Temple and Schur bounds for Mn₄ as a square

Sites 1, 3 are Mn⁴⁺ (s = 3/2); sites 2, 4 are Mn³⁺ (s = 2). H = Σ J Sᵢ·Sⱼ over 4 bonds (model values, cm⁻¹):
J = 35 on 1–2, 1–4
J = 30 on 2–3
J = 20 on 3–4
Bound E(S), the lowest energy of total spin S, and find the ground state's spin.

Bounds are rounded outwards (lower ones down, upper ones up), and the squared elements w and the terms of Schur's sum are rounded up. Errors and differences come from the printed numbers.

With S(…) summing spins, H is H₀ = 30 S(1,3)·S(2,4) plus V = 5 S₁·S₂ + 5 S₁·S₄ − 10 S₃·S₄. If S(1,3) and S(2,4) have spins a and b, H₀ has Kambe's levels ε = −15 a(a+1) − 15 b(b+1) + 15 S(S+1). Piece by piece,
  5 S₁·S(2,4) ≥ −5×(3/2)×(4 + 1) = −37.5
  −10 S₃·S₄ ≥ −10×(3/2)×2 = −30
So V ≥ −37.5 − 30 = −67.5.

By Weyl, a sector's nth level is at least its nth ε − 67.5; ρ is this bound for n = 2. Its first Kambe state has ⟨H⟩ = η ≥ E, where each bond of V adds J × projection factors × the dot product of the groups it joins. V's squared elements w to other states follow from 6j symbols, and only nonzero ones are listed. Temple gives E ≥ η − Σw/(ρ − η) if η < ρ. The Schur complement gives E ≥ L if L < ρ and Σ w/(ε − 67.5 − L) ≤ η − L.

S = 1, 10 multiplets: (a, b) = (3, 4) at ε = −450, (3, 3) at −330, (2, 3) at −240, (3, 2) at −240, …
  η = −450 + 5×(1/2)×(1/2)×(−15) + 5×(1/2)×(1/2)×(−15) − 10×(1/2)×(1/2)×(−15) = −450, and ρ = −397.5.
  To (3, 3) at −330: w = (5 − 5 + 10)²×27/112 < 24.1072
  To (2, 3) at −240: w = (5 − 5 − 10)²×27/28 < 96.4286
  Temple: E ≥ −450 − 120.5358/52.5 ≥ −452.296.
  Schur: L = −451.121 works, as 24.1072/53.621 + 96.4286/143.621 ≤ 0.449586 + 0.671411 = 1.120997 ≤ 1.121.

S = 2, 13 multiplets: (a, b) = (3, 4) at ε = −390, (2, 4) at −300, (3, 3) at −270, (2, 3) at −180, …
  η = −390 + 5×(1/2)×(1/2)×(−13) + 5×(1/2)×(1/2)×(−13) − 10×(1/2)×(1/2)×(−13) = −390, and ρ = −367.5.
  To (2, 4) at −300: w = (5 + 5 + 10)²×5/8 = 250
  To (3, 3) at −270: w = (5 − 5 + 10)²×75/112 < 66.97
  To (2, 3) at −180: w = (5 − 5 − 10)²×45/56 < 80.36
  Temple: E ≥ −390 − 397.33/22.5 ≥ −407.660.
  Schur: L = −399.438 works, as 250/31.938 + 66.97/61.938 + 80.36/151.938 ≤ 7.8277 + 1.0813 + 0.5289 = 9.4379 ≤ 9.438.

S = 0, 4 multiplets: (a, b) = (3, 3) at ε = −360, (2, 2) at −180, (1, 1) at −60, (0, 0) at 0.
  η = −360 + 5×(1/2)×(1/2)×(−12) + 5×(1/2)×(1/2)×(−12) − 10×(1/2)×(1/2)×(−12) = −360, and ρ = −247.5.
  To (2, 2) at −180: w = (5 − 5 − 10)²×9/5 = 180
  Temple: E ≥ −360 − 180/112.5 ≥ −361.600.
  Schur: L = −361.578 works, as 180/114.078 ≤ 1.5779 ≤ 1.578.

Diagonalization certifies −450.70323 ≤ E(1) ≤ −450.70322. Errors from that upper end, relative to η − E ≈ −450 + 450.70322 = 0.70322, with Schur and Ritz keeping the lowest Kambe states exactly:
  Weyl: ≥ −517.5 (9499%)
  Temple: ≥ −452.296 (226%)
  1 state: ≥ −451.121 (59%), ≤ −450 (100%)
  2 states: ≥ −450.935 (33%), ≤ −450.200 (72%)
  4 states: ≥ −450.70423 (0.14%), ≤ −450.6984 (0.69%)
  5 states: ≥ −450.70371 (0.070%), ≤ −450.7011 (0.30%)
  8 states: ≥ −450.70323 (<0.01%), ≤ −450.70321 (<0.01%)
With the true second level, about −332.520, in place of ρ, Temple's formula would give −450 − 120.5358/117.48 ≈ −451.026, an error of 46%.

For other spins Weyl gives E(3) ≥ −367.5 from (3, 4), E(4) ≥ −247.5 from (3, 4), E(5) ≥ −97.5 from (3, 4), and no less for the rest. So S = 1 is lowest, by between −399.438 + 450.70322 = 51.26522 and −390 + 450.70323 = 60.70323 cm⁻¹.